Weighted Anderson clusters for the spin-(½, ½, 1, 1) Heisenberg ladder with alternating rungs

Each cell n ∈ ℤ has spins aₙ, bₙ, cₙ and dₙ of lengths ½, ½, 1 and 1 (ħ = 1), and

H = Σₙ [aₙ·cₙ + bₙ·dₙ + cₙ·aₙ₊₁ + dₙ·bₙ₊₁ + 1.5 aₙ·bₙ + 0.5 cₙ·dₙ].

Bound the ground-state energy per cell, e, by sharing each coupling among its copies in a finite cluster, equally and then optimally.

Gaps and percentage ranges come from the printed, rounded bounds, and the ranges are rounded outwards (lower ends down, upper ends up).

If the translates of K add up to H, then e is at least K's lowest level. All bounds are verified and rounded outwards. On the consecutive sites c₁, d₁, a₂, b₂, c₂, d₂ (written c₁…d₂), equal shares give

K = a₂·c₂ + b₂·d₂ + c₁·a₂ + d₁·b₂ + (3/2) a₂·b₂ + (1/4) (c₁·d₁ + c₂·d₂).

The lowest sectors of K begin at −4.0932 for total spin 0 (9 multiplets), −3.870 for 1 (21), −3.426 for 2 (21) and −2.739 for 3 (13). So e ≥ −4.094.

On b₁…d₂, equal shares give

K = a₂·c₂ + (1/2) (b₁·d₁ + b₂·d₂) + c₁·a₂ + d₁·b₂ + (3/2) a₂·b₂ + (1/4) (c₁·d₁ + c₂·d₂).

The lowest sectors of K begin at −4.0714 for total spin ½ (30 multiplets), −3.776 for 3/2 (42), −3.234 for 5/2 (34) and −2.369 for 7/2 (18). So e ≥ −4.072.

The lowest multiplet has ⟨b₁·d₁⟩ = −0.87 and ⟨b₂·d₂⟩ = −0.59; ⟨c₁·d₁⟩ = −1.25 and ⟨c₂·d₂⟩ = −1.61. To first order, moving part of a positive coupling to a copy with a higher mean raises the level. Optimizing and rounding gives

K = a₂·c₂ + 0.3 b₁·d₁ + 0.7 b₂·d₂ + c₁·a₂ + d₁·b₂ + 1.5 a₂·b₂ + 0.4 c₁·d₁ + 0.1 c₂·d₂.

The lowest sectors of K begin at −4.0133 for total spin ½, −3.800 for 3/2, −3.390 for 5/2 and −2.557 for 7/2. So e ≥ −4.014.

Matrix-product states of bond dimension χ give e ≤ −3.401 (χ = 2), −3.784 (χ = 4), −3.820 (χ = 8), −3.844 (χ = 16) and −3.847 (χ = 32 to 48). For 11 of the 20 clusters tried, picked by their results, the table has the lower bound with equal shares, that level's total spin, and the bound with optimized shares. A gap is the distance to −3.847 as a fraction of |e| ≈ 3.847.

cluster | spins | states | equal shares | total spin | gap | optimized | gap | time
a₁…b₂ | 6 | 144 | −4.551 | 0 | 18% | −4.551 | 18% | 0.02 s
b₁…c₂ | 6 | 216 | −4.160 | 3/2 | 8.1% | −4.160 | 8.1% | 0.01 s
d₁…a₃ | 6 | 216 | −4.160 | 3/2 | 8.1% | −4.160 | 8.1% | 0.01 s
c₁…d₂ | 6 | 324 | −4.094 | 0 | 6.4% | −4.094 | 6.4% | 0.01 s
b₁…d₂ | 7 | 648 | −4.072 | ½ | 5.8% | −4.014 | 4.3% | 0.04 s
a₁…d₂ | 8 | 1296 | −4.225 | 0 | 9.8% | −3.999 | 4.0% | 0.1 s
a₁…a₃ | 9 | 2592 | −4.162 | ½ | 8.2% | −3.965 | 3.1% | 0.1 s
c₁…c₃ | 9 | 3888 | −4.031 | 1 | 4.8% | −3.946 | 2.6% | 0.2 s
c₁…d₃ | 10 | 11664 | −3.991 | 0 | 3.7% | −3.925 | 2.0% | 0.5 s
b₁…c₃ | 10 | 7776 | −4.017 | 3/2 | 4.4% | −3.923 | 2.0% | 0.3 s
a₁…c₃ | 11 | 15552 | −4.067 | 1 | 5.7% | −3.920 | 1.9% | 0.9 s

So −3.920 ≤ e ≤ −3.847. The lower bound comes from the row a₁…c₃, whose shares are listed below. The cluster a₁…b₂, which cuts c₀·a₁, d₀·b₁ on the left and a₂·c₂, b₂·d₂ on the right, leaves an optimized gap of 0.704, which is 2.9 times the 0.247 of c₁…d₂, which cuts a₁·c₁, b₁·d₁ on the left and c₂·a₃, d₂·b₃ on the right. On a₁…a₃ optimizing gains 0.197. With the rest kept equal, reweighting aₙ·cₙ, bₙ·dₙ and cₙ·aₙ₊₁ alone recovers 26% of the unrounded gain; aₙ·bₙ alone, 13%; cₙ·dₙ alone, 0.5% (separate gains need not add up).

On a₁…c₃, the rounded shares below, listed from left to right, prove e ≥ −3.920. At the optimum, some state of the lowest level gives all copies of a term one mean. The means are uncertified.

term | copies' means at equal shares | new shares | common mean at the optimum | trial state
aₙ·cₙ | −0.78, −0.56, −0.57 | 0.06, 0.6, 0.34 | −0.665 | −0.650
bₙ·dₙ | −0.80, −0.62 | 0.13, 0.87 | −0.681 | −0.650
cₙ·aₙ₊₁ | −0.75, −0.75 | 0.5, 0.5 | −0.670 | −0.650
dₙ·bₙ₊₁ | −0.69, −0.85 | 0.8, 0.2 | −0.675 | −0.650
aₙ·bₙ | −0.42, −0.31, −0.32 | 0, 1.16, 0.34 | −0.346 | −0.354
cₙ·dₙ | −1.33, −1.34 | 0.17, 0.33 | −1.418 | −1.436

The classical energy is −2.875, so fluctuations deepen it by 33.8 to 36.4%. Linear spin-wave theory gives −3.7795, above [−3.920, −3.847].

With coupling J on cₙ·dₙ, the cluster b₁…d₂ has these rounded best shares. The upper bounds use χ ≤ 16.

J | equal-share bound | shares of bₙ·dₙ | cₙ·dₙ | e ≥ | e ≤
0.25 | −3.729 | 0.25, 0.75 | 0.25, 0 | −3.655 | −3.500
0.75 | −4.441 | 0.4, 0.6 | 0.6, 0.15 | −4.392 | −4.217
1 | −4.829 | 0.5, 0.5 | 0.75, 0.25 | −4.786 | −4.608
1.5 | −5.650 | 0.75, 0.25 | 1.25, 0.25 | −5.599 | −5.428